Branching on symmetry in a 2-RDM bound: 10 electrons in 7 orbitals of dimethylformamide

Dimethylformamide (C₃H₇NO, SMILES CN(C)C=O, with its heavy atoms numbered from the left). Its heavy atoms lie in the xy plane. Bond lengths in Å: C1–N 1.44; N–C4 1.34; C4–O 1.21. We keep 10 electrons in 7 localized RHF/6-31G orbitals, and freeze the other 30. Filled in the mean field: 1 = σ(C1–N), 2 = sp(O), 3 = πz(C4–O), 4 = pz(N), 5 = p(O). Empty: 6 = πz*(N–C4–O), 7 = σ*(C1–N).

H = Σ h_pq E_pq + ½ Σ (pq|rs)(E_pq E_rs − δ_qr E_ps), where E_pq = a_p†a_q + b_p†b_q, and a and b annihilate up and down electrons. Our bounds are for this finite model, defined by these rounded integrals, with h_pq = h_qp, (pq|rs) = (qp|rs) = (rs|pq) and all others zero. Repulsion integrals under 4 were replaced by their mean field. All energies are in millihartree.
h11 = −3802, h22 = −4915, h33 = −4363, h44 = −3554, h55 = −4552, h66 = −3586, h77 = −2652, h12 = −4, h15 = 36, h17 = 470, h25 = −26, h27 = −11, h34 = 43, h36 = −533, h46 = 42, h57 = 72
(11|11) = 750, (11|22) = 174, (11|33) = 210, (11|44) = 527, (11|55) = 195, (11|66) = 310, (11|77) = 673, (22|22) = 873, (22|33) = 613, (22|44) = 221, (22|55) = 703, (22|66) = 435, (22|77) = 168, (33|33) = 605, (33|44) = 270, (33|55) = 594, (33|66) = 483, (33|77) = 201, (44|44) = 596, (44|55) = 247, (44|66) = 382, (44|77) = 485, (55|55) = 732, (55|66) = 444, (55|77) = 189, (66|66) = 523, (66|77) = 291, (77|77) = 663
(14|14) = 46, (16|16) = 9, (17|17) = 168, (23|23) = 78, (25|25) = 105, (26|26) = 41, (34|34) = 12, (35|35) = 28, (36|36) = 134, (46|46) = 74, (47|47) = 22, (56|56) = 11, (67|67) = 6
(11|15) = 6, (11|17) = −68, (11|25) = 5, (11|27) = −7, (11|34) = −9, (11|36) = −48, (11|46) = 108, (11|57) = 13, (22|15) = −5, (22|17) = −23, (22|27) = 11, (22|34) = −35, (22|36) = 194, (22|46) = −62, (22|57) = −24, (33|15) = −6, (33|17) = −31, (33|27) = 5, (33|34) = −12, (33|36) = 112, (33|46) = −70, (33|57) = −17, (44|17) = −133, (44|25) = 8, (44|27) = −4, (44|36) = −58, (44|46) = 103, (44|57) = 4, (55|15) = −6, (55|17) = −28, (55|27) = 7, (55|34) = −23, (55|36) = 149, (55|46) = −59, (55|57) = −24, (66|15) = −6, (66|17) = −61, (66|34) = 17, (66|36) = −20, (66|46) = −48, (66|57) = −8, (77|15) = 7, (77|17) = −25, (77|25) = 5, (77|27) = −7, (77|34) = −8, (77|36) = −42, (77|46) = 97, (77|57) = 13
(13|14) = −4, (14|16) = 20, (14|47) = −27, (14|67) = −15, (15|17) = 5, (16|47) = −13, (16|67) = −7, (17|34) = 4, (17|36) = 11, (17|46) = −43, (17|57) = 5, (23|24) = −13, (23|26) = 54, (24|26) = −10, (25|27) = −5, (34|36) = −34, (34|46) = −14, (35|56) = 15, (36|57) = −9, (46|57) = 4, (47|67) = 11

We want a narrow window on the energy E of the lowest singlet. Does symmetry help more than further positivity conditions? The variational 2-RDM (two-electron reduced density matrix) lower bound, or bootstrap, is a semidefinite program. Its unknowns are the one- and two-body moments (expectation values), and it minimizes ⟨H⟩ under conditions that the true state meets. The moments that it finds, the minimizer, need not be those of any state. They can be taken real, and averaged over spin rotations and the changes of orbitals' signs that leave H unchanged. We start with the sum rules ⟨N⟩ = 10, ⟨E_pq N⟩ = 10⟨E_pq⟩ and ⟨S²⟩ = 0, and with ⟨O†O⟩ ≥ 0 for every O that removes two electrons (the P condition), adds two (Q) or moves one (G). Our plan from the start is to branch on a symmetry. In the first step we compare that with some cheap conditions, and then we set a target for the gap. At each later step we try further conditions, going on to larger ones, up to a limit, if none gains much. We shortlist them by their results, and from that list keep the cheapest that meets the target, or else the cheapest that gains at least two thirds as much as the best.

For orbital 1, say, n1 = E11, m1 = 2 − n1, S1 is its spin, and z1, s1 and d1 project on zero, single and double occupation. A configuration lists the number of electrons in each orbital. The upper bound comes from a trial state, here the lowest singlet eigenvector, at −24379.978. Its main configurations, with their weights rounded down, are 2222200 96.5%, 2202220 1.8%, 0222202 0.64%, 2220220 0.35%, 1221211 0.19%, 2212210 0.17%. Numbers are computed in floating point unless they are called proved. Proved bounds are rounded outwards. Unproved energies and gains can be off by 1 in their last digit, as we round them so that they add up. Working uses the printed numbers, an expectation value given without working uses the unrounded moments, and a 0 may be a small number rounded.

Step 1. P, Q and G give −24381.227, which leaves a gap of 1.249. We show a few of the moments, rounded, in units of 10⁻⁴. We mostly pick ones that differ a lot from the trial state's, or that a test below depends on.
moment | meaning | trial state | minimizer
z4 | pz(N) empty | 38 | 50
m4n7 | holes in pz(N) times electrons in σ*(C1–N) | 29 | 86
n6n7 | electrons in πz*(N–C4–O) times electrons in σ*(C1–N) | 33 | 118
S4·S7 | spin correlation of pz(N) and σ*(C1–N) | 5 | 14
S6·S7 | spin correlation of πz*(N–C4–O) and σ*(C1–N) | −9 | −22
E64 | an electron from pz(N) to πz*(N–C4–O) | −259 | −289
E64² | a pair from pz(N) to πz*(N–C4–O) | −1183 | −1306
Against the trial state, the minimizer changes the terms of H that move no electrons by +1.96. Among the others, it saves most on moving a pair from pz(N) to πz*(N–C4–O) (−0.91), then an electron from pz(N) to πz*(N–C4–O) (−0.45), then a pair from σ(C1–N) to σ*(C1–N) (−0.43).
With K = n6 + n7 electrons excited, ⟨K(K − 1)⟩/⟨K⟩ would be 1 for double excitations alone. It is 0.99 in the trial state and 1.20 in the minimizer, whose excitations come in larger bunches.

To find the numbered tests, we scan thousands of simple inequalities at the minimizer, and pick a few that it breaks, favouring short ones with a large estimated gain.

(1) The spin of σ*(C1–N) can couple to pz(N) only while that holds one electron, and S4·S7 is −¾ in a singlet and ¼ in a triplet. So S4·S7 ≤ ¼ s4.
⟨¼ s4 − S4·S7⟩ = ¼(23) − 14 = −8.25, which is impossible. The trial state gives 2.1.

Erdahl's T2 condition is ⟨O†O + OO†⟩ ≥ 0 for any sum O of products of a creator followed by two annihilators. The three-body terms cancel. Braces limit O to some orbitals. Three sets in braces give the orbitals for each of O's three factors. Doublet or quartet limits O to that spin. We can ask that a few orbitals have a positive reduced density matrix, with only the electron numbers and spins that the other orbitals can complete. Its higher moments are new unknowns, shared with any other condition on those orbitals.
A condition's cost is its number of Lagrange multipliers: one for an equation or inequality, and r(r + 1)/2 for each spin block with r rows, which makes 3724 for P, Q and G. Its least eigenvalue is that of its matrix at the current minimizer, in the moments' units, with a row for each distinct product of operators. Its gain is the rise in the bound when we add it and solve again. A density matrix has a row for each allowed state. Higher moments are chosen to make the least eigenvalue as large as possible, even where kept conditions share them.
To search for good orbitals for a type of condition, we estimate the gains of many choices, solve with up to three of the most promising, and list the best. Other candidates may just take the orbitals of a numbered test. In all we solve with 8 conditions, and list 5.
condition | cost | least eigenvalue | gain
density matrix of {4,7} | 15 | −4.0 | 0.100
(1) for every choice of orbitals | 42 | – | 0.105
quartet T2 on {1,4,6,7} | 300 | −12 | 0.761
density matrix of {1,4,6,7} | 507 | −1.3 | 1.027
T2 on {1,3,4}†{6,7}{1,4,6} | 681 | −15 | 0.478

Now consider symmetry. Every term of H changes the number of electrons in {3,4,6} by an even amount, so an eigenstate can be taken to have a definite parity there, which is that of the number of singly occupied orbitals.
{3,4,6} is even in the trial state, which requires four inequalities. The minimizer does worst on s3 + s4 − s6 ≥ 0, with ⟨s3 + s4 − s6⟩ = 25 + 23 − 61 = −13, which shows that it mixes in the other parity.

We can add the density matrix of such a set with both parities, or branch: solve once with only its even states and once with only its odd ones, and take the lower of the two bounds.
orbitals | both parities | even | odd | gain
{3,4,6} | −24381.080 | −24380.924 | −24103.956 | 0.303
As planned, we branch on {3,4,6}, which gains less than the best of the conditions above, even though we put a low cap on their cost. The density matrix with both parities already gives 0.147 of that gain. Adding all of T1 instead, as defined below, would gain 0.727 at a cost of 6958. The odd branch is already above the trial state, so only the even one needs more work, and its gap is 0.946. We set a target of 0.15. From now on, a density matrix keeps only the states that can occur in that branch.

Step 2. The unit is now 10⁻⁵.
moment | meaning | trial state | minimizer
z1 | σ(C1–N) empty | 662 | 694
m1n7 | holes in σ(C1–N) times electrons in σ*(C1–N) | 2876 | 3040
n6n7 | electrons in πz*(N–C4–O) times electrons in σ*(C1–N) | 328 | 963
S1·S6 | spin correlation of σ(C1–N) and πz*(N–C4–O) | 49 | 127
E71² | a pair from σ(C1–N) to σ*(C1–N) | −16183 | −16534
⟨K(K − 1)⟩/⟨K⟩ is 1.17, against 0.99 in the trial state.

T1 is like T2, but for products of three annihilators. The negative eigenvalues of the whole T1 matrix, over spin orbitals, add up to −578 in those units, with most weight on products of the orbitals 147 (18%), 167 (18%), 177 (16%) and 466 (14%). Those of T2 add up to −9943, led by 4†56 (4%), 4†46 (4%), 4†47 (3%) and 1†16 (3%).

(2) W = S1·S4 − 3 S1·S6 vanishes unless σ(C1–N) has an unpaired electron. If only orbital 4 has one too, W ≥ −¾, and if only 6 has, W ≥ −¾. If both have, W is −½ in the quartet and ½ ± ½√13 in the doublets. So, rounding down, W ≥ −(11/8) s1.
⟨(11/8) s1 + S1·S4 − 3 S1·S6⟩ = (11/8)(210) + (−124) − 3(127) ≈ −216, which is impossible. The trial state gives 76.

(3) X = n7 − m1, the electrons in σ(C1–N) and σ*(C1–N) less 2, takes integer values, so X² ≥ X.
⟨X⟩ = ⟨n7 − m1⟩ = 1770 − 1599 = 171
⟨X²⟩ = ⟨m1 + n7 + 2 z1 + 2 d7 − 2 m1n7⟩ = 1599 + 1770 + 2(694) + 2(728) − 2(3040) = 133
⟨½X(X − 1)⟩ = ½(133) − ½(171) = −19, which is impossible. The trial state gives 18.7. Mixing in 19/37.7 ≈ 50% of the trial state would repair it, so alone it can close at most that much of the gap.

(4) The spin of σ(C1–N) can't pair fully with pz(N) and σ*(C1–N) at once. They have spin j ≤ 1, and its product with a spin ½ is at least −(j + 1)/2. So S1·(S4 + S7) ≥ −s1.
⟨s1 + S1·S4 + S1·S7⟩ = 210 + (−124) + (−118) = −32, which is impossible. The trial state gives 11.4. So alone it can close at most 32/43.4 ≈ 74% of the gap.

We solve with 13 conditions, and list 9.
condition | cost | least eigenvalue | gain
(4) alone | 1 | – | 0.030
(3) alone | 1 | – | 0.015
density matrix of {1,4,6} | 80 | −14 | 0.154
doublet T1 on {1,4}{1,4,7}{1,6,7} | 136 | −54 | 0.186
T1 on {1,4,6,7} | 220 | −54 | 0.191
density matrices of {1,3,6}, {1,4,6} and {1,6,7} | 240 | −16 | 0.429
density matrix of {1,4,6,7} | 375 | −11 | 0.758
quartet T1 | 630 | 10 | 0.000
T2 on {1,3,4,5}†{1,4}{6,7} | 664 | −109 | 0.413
We keep the density matrix of {1,4,6,7}, and the gap falls to 0.188.

Step 3.
moment | meaning | trial state | minimizer
m5 | holes in p(O) | 36 | 50
m5n7 | holes in p(O) times electrons in σ*(C1–N) | 32 | 58
S5·S7 | spin correlation of p(O) and σ*(C1–N) | −19 | −27
E71² | a pair from σ(C1–N) to σ*(C1–N) | −16183 | −16245
E71E64 | electrons from σ(C1–N) to σ*(C1–N) and from pz(N) to πz*(N–C4–O) | 7726 | 7967

The negative eigenvalues of T1 add up to −49, led by 177 (26%), 577 (22%), 167 (19%) and 467 (7%). Those of T2 add up to −1217, led by 1†57 (3%), 4†47 (3%), 7†17 (3%) and 3†36 (3%).

We solve with 16 conditions, and list 8.
condition | cost | least eigenvalue | gain
density matrix of {3,4,6,7} | 159 | −1.6 | 0.049
density matrices of {1,2,7} and {1,5,7} | 182 | −0.43 | 0.010
T1 on {1,4,5,7} | 220 | −2.6 | 0.001
density matrices of {1,3,6}, {1,4,6} and {1,6,7} | 240 | −0.74 | 0.000
quartet T1 | 630 | 0.80 | 0.000
T2 on {1,3,4,5}†{7}{1,4,5,6} | 664 | −2.7 | 0.001
T1 on {1,4,5,6,7} | 875 | −4.7 | 0.005
quartet T2 on {3,4,5,6}†{1,4,5,6,7}{3,4,5,6,7} | 1830 | −8.8 | 0.026
The last addition has cut the gain of the density matrices of {1,3,6}, {1,4,6} and {1,6,7} from 0.429 to 0.000. We keep the density matrix of {3,4,6,7}, and the gap falls to 0.139.

T2′ extends T2 by letting each of its two squares add its own single annihilators, on any of the same orbitals, to O.
That meets the target. Without branching, the same additions and the density matrix of {3,4,6} with both parities would leave 0.143. For comparison, the even branch would leave 0.508 with all of T1 at a cost of 6958, or 0.012 with all of T2′ at a cost of 74781.

For the conditions that we kept, the Lagrange multipliers write H as a constant plus terms with nonnegative expectation values (a sum-of-squares certificate, too long to print). Rounding them and the trial state, checking in exact arithmetic and rounding the result outwards proves that the odd branch is at least −24103.957, and that −24380.118 ≤ E ≤ −24379.978.
Evaluating the certificate in the trial state shows where the remaining gap is, rounded so as to add up: 0.002 in P, 0.014 in Q, 0.105 in G, 0.013 in the density matrix of {1,4,6,7} and 0.005 in the density matrix of {3,4,6,7}. The other condition has under 0.001.